Order of two Bloch levels at X in an orthorhombic lattice with space group Pcc2

A particle in the infinite continuum has H = −∇² + V, with

V = C₁ + C₂ − C₃ + C₄
C₁ = cos x
C₂ = cos x cos y
C₃ = sin x sin y sin z
C₄ = sin 2x sin y cos z

The coordinates are the phases bᵢ·r of the cell's reciprocal basis, so ∇² = ∂x² + 1.5∂y² + 2∂z², with energies in units of ħ²b₁²/2m. Reciprocal vectors G = (h, j, l) have integer entries, and |G|² = h² + 1.5j² + 2l².

At Bloch vector k = (1/2, 0, 0), sector A is even under (x, y, z) → (−x, y, z + π) and (−x, −y, z). Sector B is even under (x, −y, z + π), and odd under (−x, y, z + π). Bound their lowest levels, E_A and E_B, and Δ = E_B − E_A.

Bounds are rounded outwards (lower ones down, upper ones up). Percentages and bounds on Δ come from the printed numbers.

Term by term V ≥ −(1×1 + 1×1 + 1×1 + 1×1) = −4, and subdividing the cell proves V ≥ v = −2.2.

Sector A has symmetrized waves of kinetic energy 0.25, 1.75, 2.25, …, of which 13 are needed.

function | kinetic energy t | mean square
f₁ = cos(x/2) | 0.25 | 1/2
f₂ = cos(x/2) cos y | 1.75 | 1/4
f₃ = cos(3x/2) | 2.25 | 1/2
f₄ = cos(3x/2) cos y | 3.75 | 1/4
f₅ = sin(x/2) sin y cos z | 3.75 | 1/8
f₆ = sin(x/2) sin y sin z | 3.75 | 1/8
f₇ = sin(3x/2) sin y cos z | 5.75 | 1/8
f₈ = sin(3x/2) sin y sin z | 5.75 | 1/8
f₉ = cos(5x/2) | 6.25 | 1/2
f₁₀ = cos(5x/2) cos y | 7.75 | 1/4
f₁₁ = sin(5x/2) sin y cos z | 9.75 | 1/8
f₁₂ = sin(5x/2) sin y sin z | 9.75 | 1/8
f₁₃ = sin(7x/2) sin y cos z | 15.75 | 1/8

C₁f₁ = (1/2) f₁ + (1/2) f₃
C₂f₁ = (1/2) f₂ + (1/2) f₄
C₃f₁ = (1/2) f₆ + (1/2) f₈
C₄f₁ = (1/2) f₇ + (1/2) f₁₁
Vf₁ = 0.5 f₁ + 0.5 f₂ + 0.5 f₃ + 0.5 f₄ − 0.5 f₆ + 0.5 f₇ − 0.5 f₈ + 0.5 f₁₁
C₁f₃ = (1/2) f₁ + (1/2) f₉
C₂f₃ = (1/2) f₂ + (1/2) f₁₀
C₃f₃ = −(1/2) f₆ + (1/2) f₁₂
C₄f₃ = (1/2) f₅ + (1/2) f₁₃
Vf₃ = 0.5 f₁ + 0.5 f₂ + 0.5 f₅ + 0.5 f₆ + 0.5 f₉ + 0.5 f₁₀ − 0.5 f₁₂ + 0.5 f₁₃

So f₁ has energy θ = 0.25 + 0.5 = 0.75, and squared couplings (after normalization) w₂ = 0.5²/2 = 0.125, w₃ = 0.5² = 0.25, w₄ = 0.5²/2 = 0.125, w₆ = 0.5²/4 = 0.0625, w₇ = 0.5²/4 = 0.0625, w₈ = 0.5²/4 = 0.0625 and w₁₁ = 0.5²/4 = 0.0625. Orthogonal to f₁ and f₃, H ≥ t + v ≥ 1.75 − 2.2 = −0.45. So E = −0.58 is a lower bound if the Schur complement of H − E on f₁ and f₃ is nonnegative. Each other function lowers that by at most the product of its couplings over t + v − E, which leaves 1/2 × [[a, b], [b, c]], with
a = 1.33 − 0.125/0.13 − 0.1875/2.13 − 0.125/4.13 − 0.0625/8.13 ≥ 0.242
c = 2.83 − 0.125/0.13 − 0.125/2.13 − 0.25/4.63 − 0.125/6.13 − 0.0625/8.13 − 0.0625/14.13 ≥ 1.723
|b| = |0.5 − 0.125/0.13 + 0.0625/2.13| ≤ 0.433
As a > 0 and ac ≥ b², E_A ≥ −0.58. From above, f₁ + u f₃ has energy (0.75 + u + 2.25 u²)/(1 + u²), and u = −0.3 gives E_A ≤ 0.60.

Sector B starts at t = 0.25, 1.75, 2.25, …, of which 13 are needed.

function | t | mean square
g₁ = sin(x/2) | 0.25 | 1/2
g₂ = sin(x/2) cos y | 1.75 | 1/4
g₃ = sin(3x/2) | 2.25 | 1/2
g₄ = sin(3x/2) cos y | 3.75 | 1/4
g₅ = cos(x/2) sin y sin z | 3.75 | 1/8
g₆ = cos(x/2) sin y cos z | 3.75 | 1/8
g₇ = cos(3x/2) sin y sin z | 5.75 | 1/8
g₈ = cos(3x/2) sin y cos z | 5.75 | 1/8
g₉ = sin(5x/2) | 6.25 | 1/2
g₁₀ = sin(5x/2) cos y | 7.75 | 1/4
g₁₁ = cos(5x/2) sin y sin z | 9.75 | 1/8
g₁₂ = cos(5x/2) sin y cos z | 9.75 | 1/8
g₁₃ = cos(7x/2) sin y cos z | 15.75 | 1/8

C₁g₁ = −(1/2) g₁ + (1/2) g₃
C₂g₁ = −(1/2) g₂ + (1/2) g₄
C₃g₁ = (1/2) g₅ − (1/2) g₇
C₄g₁ = (1/2) g₈ − (1/2) g₁₂
Vg₁ = −0.5 g₁ − 0.5 g₂ + 0.5 g₃ + 0.5 g₄ − 0.5 g₅ + 0.5 g₇ + 0.5 g₈ − 0.5 g₁₂
C₁g₃ = (1/2) g₁ + (1/2) g₉
C₂g₃ = (1/2) g₂ + (1/2) g₁₀
C₃g₃ = (1/2) g₅ − (1/2) g₁₁
C₄g₃ = (1/2) g₆ − (1/2) g₁₃
Vg₃ = 0.5 g₁ + 0.5 g₂ − 0.5 g₅ + 0.5 g₆ + 0.5 g₉ + 0.5 g₁₀ + 0.5 g₁₁ − 0.5 g₁₃

Here θ = 0.25 − 0.5 = −0.25, and w₂ = 0.5²/2 = 0.125, w₃ = 0.5² = 0.25, w₄ = 0.5²/2 = 0.125, w₅ = 0.5²/4 = 0.0625, w₇ = 0.5²/4 = 0.0625, w₈ = 0.5²/4 = 0.0625 and w₁₂ = 0.5²/4 = 0.0625. Keeping g₁ and g₃, with E = −0.876 below 1.75 − 2.2:
a = 0.626 − 0.125/0.426 − 0.1875/2.426 − 0.125/4.426 − 0.0625/8.426 ≥ 0.2196
c = 3.126 − 0.125/0.426 − 0.125/2.426 − 0.25/4.926 − 0.125/6.426 − 0.0625/8.426 − 0.0625/14.426 ≥ 2.699
|b| = |0.5 + 0.125/0.426 − 0.0625/2.426| ≤ 0.7677
As a > 0 and ac ≥ b², E_B ≥ −0.876. From above, g₁ + u g₃ has energy (−0.25 + u + 2.25 u²)/(1 + u²), and u = −0.19 gives E_B ≤ −0.346.

So far −1.476 ≤ Δ ≤ 0.234, which leaves the order open. Now let P project on a sector's n functions of least kinetic energy, listed above or not. Ritz's upper bound ignores the rest. Schur's lower bound keeps the couplings to them, but lowers V to −2.2 among them. Aronszajn's lowers W = V + 2.2 ≥ 0 to WP(PWP)⁻¹PW, and also bounds the second level, which Temple's inequality needs.

sector | n | Ritz (upper) | Schur | Aronszajn | Temple | (upper − best lower)/splitting | time
A | 1 | 0.75 | −0.60 | −0.52 | no bound | 126% | 4 ms
A | 3 | 0.57 | 0.35 | 0.38 | 0.09 | 19% | 5 ms
A | 8 | 0.487 | 0.465 | 0.467 | 0.392 | 2.0% | 4 ms
A | 20 | 0.4731 | 0.4715 | 0.4716 | 0.4599 | 0.15% | 5 ms
A | 45 | 0.471917 | 0.471834 | 0.471836 | 0.470720 | 0.0080% | 11 ms
A | 101 | 0.47184385 | 0.47184322 | 0.47184323 | 0.47182808 | 6.1×10⁻⁵% | 40 ms
B | 1 | −0.25 | −0.91 | −0.79 | no bound | 53% | 4 ms
B | 3 | −0.44 | −0.61 | −0.59 | −0.75 | 15% | 4 ms
B | 8 | −0.525 | −0.545 | −0.543 | −0.601 | 1.8% | 5 ms
B | 20 | −0.5384 | −0.5402 | −0.5401 | −0.5492 | 0.17% | 7 ms
B | 45 | −0.539844 | −0.539930 | −0.539928 | −0.540774 | 0.0083% | 12 ms
B | 101 | −0.53992077 | −0.53992135 | −0.53992134 | −0.53993168 | 5.6×10⁻⁵% | 29 ms

Hence −1.01176519 ≤ Δ ≤ −1.01176400, and B is lower. Among all the levels at this k (uncertified), E_A is band 2 and E_B is band 1.

First-order perturbation theory gives Δ = −1. Second order gives 0.75 − 0.125/1.5 − 0.25/2 − 0.1875/3.5 − 0.125/5.5 − 0.0625/9.5 ≈ 0.4588 for A, which is provably too low, by about 1.3% of |Δ|. For B it gives −0.25 − 0.125/1.5 − 0.25/2 − 0.1875/3.5 − 0.125/5.5 − 0.0625/9.5 ≈ −0.5412, which is provably too low, by about 0.13% of |Δ|.

Against E_A ≈ 0.47184, at n = 8 the Ritz value, 0.48682, is 0.01498 too high and the Schur bound, 0.46536, is 0.00648 too low. The omitted part of the state has mean kinetic energy 8.0 and mean potential −0.2 (uncertified), where the bound assumes −2.2. Giving every omitted function the least of their kinetic energies, 6.25, makes the Schur bound 0.45345, which multiplies its error by 2.8. Using the floor −4 instead makes the Schur bound 0.45003, which multiplies its error by 3.4.